Building Bazley's bound for ¹Σ⁺, ³Σ⁺ and ³Π in He₄H₂⁸⁺ (line, R = 1.25 bohr)

Two electrons move in the continuum around fixed nuclei: He(1), He(2), He(3), H(1), H(2) and He(4) lie on a line in that order, with spacing R, where R = 1.25. In atomic units Ĥ = h₁ + h₂ + 1/r₁₂, with h = −∇²/2 − 2/r_He(1) − 2/r_He(2) − 2/r_He(3) − 1/r_H(1) − 1/r_H(2) − 2/r_He(4). Energies omit the nuclear repulsion, 1/1.25 + 2·2/1.25 + 2·4/1.25 + 3·2/2.5 + 4/2.5 + 2·2/3.75 + 4/3.75 + 2/5 + 4/5 + 4/6.25 ≈ 18.373. The point group is C∞v, of whose rotations about the z axis only multiples of 45° are used to sort the states. In each of the sectors ¹Σ⁺ (totally symmetric), ³Σ⁺ and ³Π (transforming like x), the levels are E₀ ≤ E₁ ≤ …, with each multiplet counted once. Which configurations carry the lower bound on E₀?

Bounds are rounded outwards (lower ones down, upper ones up). Gaps and percentages come from the printed numbers.

The states of h below −2.56 are counted by the eigenvalues above 1 of its Birman–Schwinger kernel. Expanding that in 2310 Sturmians, with a bound on the rest, shows that eigenvalue number 17 is at most 0.979, so there are only 16: 8×σ + 3×π + δ. Gaussian orbitals |i⟩ approximate those, and 2×π + 3×σ more, marked °, allow for correlation. Bounds on their residuals prove h ≥ Σ eᵢ|i⟩⟨i| − 2.56(1 − P), where P projects on all 23. These are the main ones used below, with their radius about the centre of charge, their mean inverse distance from each kind of centre (which shows where they sit) and their e:

orbital | √⟨r²⟩ | ⟨1/r_He(1)⟩ | ⟨1/r_He(2)⟩ | ⟨1/r_He(3)⟩ | ⟨1/r_H(1)⟩ | ⟨1/r_H(2)⟩ | ⟨1/r_He(4)⟩ | e
1σ | 1.51 | 0.69 | 1.63 | 1.35 | 0.54 | 0.31 | 0.22 | −6.522
2σ | 1.78 | 0.95 | 1.10 | 1.37 | 0.66 | 0.35 | 0.24 | −5.668
3σ | 2.54 | 0.73 | 0.54 | 0.50 | 0.74 | 0.84 | 0.82 | −4.771
4σ | 2.83 | 0.96 | 0.72 | 0.53 | 0.46 | 0.63 | 0.94 | −4.604
5σ | 2.3 | 0.46 | 0.56 | 0.75 | 0.98 | 0.73 | 0.85 | −4.088
1π | 1.8 | 0.50 | 0.77 | 0.77 | 0.50 | 0.32 | 0.23 | −3.827
2π | 2.2 | 0.46 | 0.55 | 0.55 | 0.58 | 0.44 | 0.30 | −3.227
6σ | 2.2 | 0.42 | 0.59 | 0.68 | 0.46 | 0.40 | 0.30 | −3.187
7σ | 2.5 | 0.35 | 0.53 | 0.60 | 0.79 | 0.90 | 0.74 | −3.097
3π | 2.8 | 0.38 | 0.40 | 0.45 | 0.47 | 0.54 | 0.45 | −2.820
4π° | 2.2 | 0.46 | 0.82 | 0.77 | 0.44 | 0.31 | 0.23 | −2.276
9σ° | 2.3 | 0.98 | 1.04 | 0.88 | 0.64 | 0.46 | 0.38 | −2.131
5π° | 2.5 | 0.52 | 0.72 | 0.75 | 0.49 | 0.32 | 0.24 | −1.819

Without repulsion a configuration has its bare energy, the sum of its e. A state with an electron outside P is only known to lie above −6.522 − 2.56 = −9.082, a ceiling on every bound from these orbitals. Bazley's projection restores part of the repulsion: by Cauchy–Schwarz, 1/r₁₂ is at least the operator that is (Q r₁₂ Q)⁻¹ on a set Q of configurations and 0 elsewhere, so that replacement lowers every level. A bound is set either by an eigenvalue of the matrix inside Q or by something left outside. Q starts from the lowest configuration. Each later step adds the lowest one outside if that holds the bound down, and otherwise the one that gains most at that step. The first few give a certificate: with their bare energies D on a diagonal and a rounded matrix M ≥ Q r₁₂ Q, completing squares in D + M⁻¹ − x leaves as many negative ones as there are eigenvalues below x. That is done with the exact M⁻¹ and shown rounded, without terms under 0.0005, and rounding M and x can leave it a little below the table's row for the same configurations. The conclusions use each table's last row, and not these short certificates.

¹Σ⁺ has 11·12/2 (σ⊗σ) + 5·6/2 (π⊗π) + 1·2/2 (δ⊗δ) = 82 configurations. From above, 256 correlated Gaussians give −12.0476, which leaves 0.9964 to recover from bare (1σ)².

added to Q | its bare energy | bound set by | E₀ ≥ | recovered
(1σ)² | −6.522 − 6.522 = −13.044 | Q's matrix | −12.211 | 83.6%
(2σ)² | −5.668 − 5.668 = −11.336 | 1σ 2σ | −12.190 | 85.7%
1σ 2σ | −6.522 − 5.668 = −12.190 | Q's matrix | −12.179 | 86.8%
1σ 6σ | −6.522 − 3.187 = −9.709 | Q's matrix | −12.170 | 87.7%
1σ 3σ | −6.522 − 4.771 = −11.293 | Q's matrix | −12.161 | 88.6%
1σ 4σ | −6.522 − 4.604 = −11.126 | Q's matrix | −12.149 | 89.8%
(1π)² | −3.827 − 3.827 = −7.654 | Q's matrix | −12.144 | 90.3%
all 82 |  | Q's matrix | −12.100 | 94.7%

For the first three, with x = −12.181:

rows of M | rows of M⁻¹, to four decimals | diagonal of D + M⁻¹ − x
1.201  −0.354  0.008 | 0.8878  0.1869  −0.0035 | 0.0248
−0.354  1.681  −0.017 | 0.1869  0.6343  0.0082 | 1.4793
0.008  −0.017  1.132 | −0.0035  0.0082  0.8835 | 0.8745

The quadratic form is about 1.479(v₂ + 0.126v₁ + 0.006v₃)² + 0.874(v₃ − 0.005v₁)² + 0.0011v₁². Outside Q nothing is below 1σ 3σ at −11.293, so E₀ ≥ −12.181, against the table's −12.179.

³Σ⁺ has 11·10/2 (σ⊗σ) + 5·4/2 (π⊗π) = 65 configurations. From above, 256 correlated Gaussians give −11.5822, which leaves 0.6078 to recover from bare 1σ 2σ.

added to Q | its bare energy | bound set by | E₀ ≥ | recovered
1σ 2σ | −6.522 − 5.668 = −12.190 | Q's matrix | −11.647 | 89.3%
2σ 3σ | −5.668 − 4.771 = −10.439 | Q's matrix | −11.635 | 91.3%
2σ 4σ | −5.668 − 4.604 = −10.272 | Q's matrix | −11.622 | 93.5%
1σ 5σ | −6.522 − 4.088 = −10.610 | Q's matrix | −11.619 | 93.9%
2σ 9σ° | −5.668 − 2.131 = −7.799 | Q's matrix | −11.616 | 94.4%
1σ 7σ | −6.522 − 3.097 = −9.619 | Q's matrix | −11.614 | 94.8%
1σ 4σ | −6.522 − 4.604 = −11.126 | Q's matrix | −11.611 | 95.3%
all 65 |  | Q's matrix | −11.599 | 97.2%

For the first three, with x = −11.623:

rows of M | rows of M⁻¹, to four decimals | diagonal of D + M⁻¹ − x
1.840  −0.388  −0.317 | 0.5764  0.0901  0.0808 | 0.0094
−0.388  3.218  −0.820 | 0.0901  0.3467  0.0985 | 1.5307
−0.317  −0.820  3.175 | 0.0808  0.0985  0.3485 | 1.6995

The quadratic form is about 1.699(v₃ + 0.048v₁ + 0.058v₂)² + 1.525(v₂ + 0.056v₁)² + 0.0008v₁². Outside Q nothing is below 1σ 3σ at −11.293, so E₀ ≥ −11.623, against the table's −11.622.

³Π has 11·5 (σ⊗π) + 5·1 (π⊗δ) = 60 configurations. From above, 256 correlated Gaussians give −9.7233, which leaves 0.6257 to recover from bare 1σ 1π.

added to Q | its bare energy | bound set by | E₀ ≥ | recovered
1σ 1π | −6.522 − 3.827 = −10.349 | Q's matrix | −9.787 | 89.8%
1σ 4π° | −6.522 − 2.276 = −8.798 | Q's matrix | −9.775 | 91.7%
2σ 2π | −5.668 − 3.227 = −8.895 | Q's matrix | −9.768 | 92.9%
1π 6σ | −3.827 − 3.187 = −7.014 | Q's matrix | −9.763 | 93.7%
1σ 3π | −6.522 − 2.820 = −9.342 | Q's matrix | −9.759 | 94.3%
2σ 5π° | −5.668 − 1.819 = −7.487 | Q's matrix | −9.758 | 94.5%
2σ 3π | −5.668 − 2.820 = −8.488 | Q's matrix | −9.756 | 94.8%
all 60 |  | Q's matrix | −9.741 | 97.2%

For the first three, with x = −9.769:

rows of M | rows of M⁻¹, to four decimals | diagonal of D + M⁻¹ − x
1.780  −0.334  −0.290 | 0.5916  0.1005  0.0674 | 0.0116
−0.334  1.962  0.006 | 0.1005  0.5268  0.0103 | 1.4978
−0.290  0.006  2.535 | 0.0674  0.0103  0.4022 | 1.2762

The quadratic form is about 1.498(v₂ + 0.067v₁ + 0.007v₃)² + 1.276(v₃ + 0.052v₁)² + 0.0014v₁². Outside Q nothing is below 1σ 2π at −9.749, so E₀ ≥ −9.769, against the table's −9.768.

Taking out of the full Q every configuration with an orbital of one symmetry lowers the bounds by:

orbitals | ¹Σ⁺ | ³Σ⁺ | ³Π
σ | 0.944 (to bare (1σ)²) | 0.591 (to bare 1σ 2σ) | 0.608 (to bare 1σ 1π)
π | 0.016 | 0.003 | 0.608 (to bare 1σ 1π)
δ | under 0.001 | unused | 0.003

The full bounds took 110 s. In the vector that attains each (uncertified), the slack comes from the projected repulsion and from replacing h by e. Those two parts reach from the unrounded bound up to that vector's own true energy, and so need not add up to the gap to the Gaussians' upper bound. That gap is also given relative to the ionization energy (the ion's ground energy, from a separate trial function, less this level's upper bound: −6.520 + 12.047 = 5.527 for ¹Σ⁺, −6.520 + 11.582 = 5.062 for ³Σ⁺, −6.520 + 9.723 = 3.203 for ³Π).

sector | leading weights | true − projected repulsion | ⟨h₁ + h₂⟩ − bare | gap
¹Σ⁺ | (1σ)² 0.959, (2σ)² 0.021, 1σ 3σ 0.0093 | 0.9259 − 0.8664 = 0.0595 | 0.0053 | 0.0524 (0.95%)
³Σ⁺ | 1σ 2σ 0.988, 2σ 3σ 0.0039, 2σ 4σ 0.0026 | 0.5828 − 0.5708 = 0.0120 | 0.0060 | 0.0168 (0.33%)
³Π | 1σ 1π 0.974, 1σ 2π 0.0093, 1σ 4π° 0.0055 | 0.5939 − 0.5789 = 0.0150 | 0.0069 | 0.0177 (0.55%)